Is there a gap in a dipole-conserving chain of thin-torus type?

Each site of an infinite chain has the states |0⟩, |1⟩, and H = Σhᵢ, where hᵢ acts on 4 consecutive sites as P₁ + P₂, with orthogonal projectors on
P₁: 2|0110⟩ − |1001⟩
P₂: the span of |0101⟩, |0111⟩, |1010⟩, |1011⟩, |1101⟩, |1110⟩, |1111⟩
Bound Δ, the infimum of the positive spectrum over all finite defects and domain walls between zero-energy states.

All bounds are rounded outwards (lower ones down, upper ones up). The percentage width comes from the printed bounds, as does the percentage after “at least”, which is rounded down.

The moves conserve the count N(1). Up to period 3, the repeating pattern on which no term acts is 0.

Upper bounds. H maps a finite defect in such patterns only to other shapes and positions of it, and any positive level among these is at least Δ. A search of hundreds of defects for low levels gave these examples:
- …000 100011 000…, …000 1001001 000… and …000 110001 000… form a closed class, which stays in place. On it 5H = [[4,−2,0], [−2,2,−2], [0,−2,4]]. Here there is 1 zero mode, and the next level is 4/5.
- …000 11000011 000…, …000 100100011 000…, …000 110001001 000…, …000 1001001001 000… and …000 1000110001 000… form a closed class, which stays in place. On it 5H = [[8,−2,−2,0,0], [−2,5,0,−2,0], [−2,0,5,−2,0], [0,−2,−2,3,−2], [0,0,0,−2,4]]. Here there is 1 zero mode, and the next level is at most 0.7406, a root of 125x³ − 500x² + 615x − 232.
- …000 1100011 000…, …000 10010011 000…, …000 11001001 000…, …000 10001101 000…, …000 10110001 000… and …000 100101001 000… form a closed class, which stays in place. On it 5H = [[8,−2,−2,0,0,0], [−2,6,0,−2,0,−2], [−2,0,6,0,−2,−2], [0,−2,0,14,0,0], [0,0,−2,0,14,0], [0,−2,−2,0,0,12]]. Here the lowest level is (8 − 2√6)/5 ≤ 0.6203.

On 5 sites, h₁+h₂ splits the strings on which it acts into connected classes:
00101 (and 3 more with this spectrum): 1
00110 01001 (and 1 more with this spectrum): [[4,−2], [−2,1]]/5, eigenvalues 0, 1
01010 (and 10 more with this spectrum): 2
01101 10011 (and 1 more with this spectrum): [[9,−2], [−2,1]]/5, characteristic polynomial 5x² − 10x + 1, eigenvalues (5 − 2√5)/5, (5 + 2√5)/5

On 7 sites, h₁+h₂+h₃+h₄ has these lowest classes:
0000101 (and 7 more with this spectrum): 1
0000110 0001001 (and 3 more with this spectrum): [[4,−2], [−2,1]]/5, eigenvalues 0, 1
0001101 0010011 (and 1 more with this spectrum): [[9,−2], [−2,1]]/5, characteristic polynomial 5x² − 10x + 1, eigenvalues (5 − 2√5)/5, (5 + 2√5)/5
0010110 0011001 0100101 (and 1 more with this spectrum): [[14,−2,0], [−2,5,−2], [0,−2,6]]/5, characteristic polynomial 25x³ − 125x² + 176x − 68, eigenvalues 0.640, 1.47, 2.89
0011010 0100110 0101001 (and 1 more with this spectrum): [[14,−2,0], [−2,5,−2], [0,−2,11]]/5, characteristic polynomial 25x³ − 150x² + 271x − 134, eigenvalues 0.805, 2.30, 2.90
0101101 0110011 1001011 (and 1 more with this spectrum): [[19,−2,0], [−2,5,−2], [0,−2,11]]/5, characteristic polynomial 25x³ − 175x² + 351x − 185, eigenvalues 0.829, 2.31, 3.86
0110001 1000110 1001001: [[4,0,−2], [0,4,−2], [−2,−2,2]]/5, eigenvalues 0, 4/5, 6/5
0110101 1001101 1010011 (and 1 more with this spectrum): [[19,−2,0], [−2,10,−2], [0,−2,6]]/5, characteristic polynomial 25x³ − 175x² + 356x − 208, eigenvalues 1.03, 2.09, 3.89

A short certificate, checked exactly, is M = 0.14{h₁,h₂} + 0.36{h₂,h₃} + 0.36{h₃,h₄} + 0.14{h₄,h₅} + 0.37{h₁,h₃} + 0.26{h₂,h₄} + 0.37{h₃,h₅} + 0.5{h₁,h₄} + 0.5{h₂,h₅} + {h₁,h₅} + ΣᵢΣ_P aᵢ(P) Pᵢ ≥ 0, where h = ΣP:
projector | a₁, a₂, a₃, a₄, a₅ | 1 − Σa
P₁ | 0.16, 0.15, 0.03, 0.15, 0.16 | 0.35
P₂ | 0.2, 0.14, −0.03, 0.14, 0.2 | 0.35
The anticommutators have total weight 1 at each distance up to 4, as in H², and farther terms commute and have products ≥ 0. So the translates of M add up to at most H² − 0.35H, and Δ ≥ 0.35.

Lower bounds. Let εₘ be the least nonzero level of m consecutive terms with open ends. Terms more than 3 apart commute, so their products are ≥ 0, and ‖h‖ ≤ 1. Squaring the block and adding its translates, as Knabe did, then gives Δ ≥ (mεₘ − 3²)/(m − 3), which no length below makes positive. More flexibly, a semidefinite program makes Σᵢⱼhᵢhⱼ/(m − |i − j|) − γΣhᵢ/m + Y⊗1 − 1⊗Y ≥ 0 on the block, where Y acts on the excited states of m − 1 terms, within each class of strings that they connect. Over all translates Y cancels and only distant products are missing, so H² ≥ γH and Δ ≥ γ.
m | largest matrix | εₘ ≥ | in the class of | unknowns in Y | γ | seconds
4 | 3 | 0.1055 | 0001101 | 58 | 0.337 | 0.3
5 | 6 | 0.0834 | 01100011 | 138 | 0.478 | 0.8
6 | 6 | 0.0834 | 001100011 | 327 | 0.557 | 2
7 | 10 | 0.0834 | 0001100011 | 760 | 0.594 | 4
8 | 10 | 0.0834 | 00001100011 | 1756 | 0.6167 | 11
9 | 20 | 0.0834 | 000001100011 | 4051 | 0.6169 | 34

What mattered at m = 8. Each version of that inequality is limited by a worst block state (uncertified), whose products at distance 0, 1, … add up to about the best γ, in units of its energy. With Y = 0 it has 23, 25, ≈0, 2, 2, ≈0, 25, 23% of its energy on successive terms (averaged over degenerate states), whereas Y forces equal shares.
version | % of its energy in the leading parts of h | products by distance | γ
Y = 0 | P₁: 54, P₂: 46 | 1.000, −0.976, ≈0, −0.096, ≈0, ≈0, ≈0, ≈0 | none
no products beyond distance 3 | P₁: 64, P₂: 36 | 1.000, 0.216, −0.291, −0.433 | 0.491
full | P₁: 75, P₂: 25 | 1.000, 0.165, −0.201, −0.354, ≈0, 0.001, 0.004, 0.002 | 0.6167

So 0.6169 ≤ Δ ≤ 0.6203, a width of 0.55% of the upper bound. The level ε₉ ≤ 0.0835, with 24, 25, ≈0, ≈0, 2, ≈0, ≈0, 25, 24% of its energy on successive terms (averaged over its degenerate states), lies at least 86% below Δ: the ends put it inside the bulk gap.